Ground state of 16 particles with the inverse-cube repulsion 1/r³ in a 3D harmonic trap

16 identical classical particles move in 3 dimensions, each with the energy U = ρ²/2 at distance ρ from the centre. Each of the 120 pairs adds v = 1/r³, with r the straight-line distance. Enclose the lowest energy E₀ over all configurations.

Bounds, including the cost of any other n, are rounded outwards (lower ones down, upper ones up). Gaps come from the printed bounds.

The tangent in r² at r = 2.17 gives v ≥ 0.24465 − 0.031175r² (rounded outwards). As Σ_pairs r² ≤ 16 Σρ², each particle is left with U − 0.4988ρ² ≥ 0, and E₀ ≥ 29.35.

The best of 600 numerical descents (point group D3), with its particles grouped by ρ, and with distances and energies from the unrounded positions:
particles | ρ | nearest r | ΣU | Σv within
1 | 0 | 1.671 | 0 | 0
15 | 1.67 to 1.74 | 1.46 to 1.61 | 22.265 | 11.906
Pairs between rows add 2.938. The total, verified and rounded up, gives E₀ ≤ 37.11.

Let K(x, x′) = Σ_m K_m(ρ, ρ′) P_m(cos γ), with Legendre polynomials of the angle γ at the centre. If each K_m is a positive semidefinite form in a few functions of ρ, then Σ_ij K, with i = j included, is a sum of squares. Subtracting it and sharing the one-body terms among the pairs gives E₀ ≥ 120 min [v − 2K(x, x′) + W(x) + W(x′)] with W = [U − K(x, x)]/15. With functions adapted to the trial configuration above, a semidefinite program picks K at sampled positions, and the minimum is then bounded rigorously on small cells, and far out by the growth of U. Its dual, the relaxed optimum, is a pair distribution that no configuration need have. The table gives its (uncertified) particle count and mean ρ in zones cut midway between the rows above. Gaps are relative to 16a|v′(a)| = 12.9, with a = 1.55 the median nearest distance.
functions for m = 0, 1, … | relaxed optimum | lower bound | gap | seconds
3 1 1 | 1.06 at 0.27, 14.94 at 1.53 | 31.54 | 43% | 6.7
4 2 1 1 1 | 0.1 at 0.56, 15.9 at 1.54 | 34.67 | 19% | 7.2
4 3 2 2 1 1 1 | 1.03 at 0.08, 14.97 at 1.71 | 36.80 | 2.4% | 8.6
5 4 3 3 2 2 1 1 | 1.01 at 0.02, 14.99 at 1.72 | 36.94 | 1.3% | 9.1
6 4 4 3 3 2 2 1 1 1 1 0 1 | 1 at ≈0, 15 at 1.72 | 36.98 | 1.0% | 14

A harmonic costs nothing on a thin shell where its own sum vanishes. On the trial's largest row, the unrounded angles give Σ_ij P_m(cos γ) = 0, 0.08, 0.12, 0.34, 0.02, 21.79, 59.87, 6.51, 1.05, 3.77, 12.26, 20.2 for m = 1 to 12. Of the best kernel's gap of 0.13 (with shares from unrounded values), 28% is the trial's Σ_ij K, led by m = 4 (12%), m = 2 (8%) and m = 3 (7%). Passing from sampled positions to whole cells loses 3%, and the rest is pairs above the minimum.

The number n of particles with ρ < 0.8125 is 1 in the trial and 1 in the best kernel's relaxed optimum. Once n is fixed, pairs with two, one or no particles there can have separate minima. For n = 1 a new kernel gives 15 × 0.31434 + 105 × 0.30731 ≥ 36.98. One more kernel is made for n = 0 and one for n = 2 to 16 together (34 s in all), and each n takes the best bound from any kernel, the earlier ones included:
n | E, at least
0 | 37.40
1 | 36.98
2 | 37.25
3 | 37.58
4 to 16 | 37.88
Every ground state thus has n = 1, and any other n costs at least 0.14 more. In all, 36.98 ≤ E₀ ≤ 37.11, a gap of 1.0% against the tangent's 60%.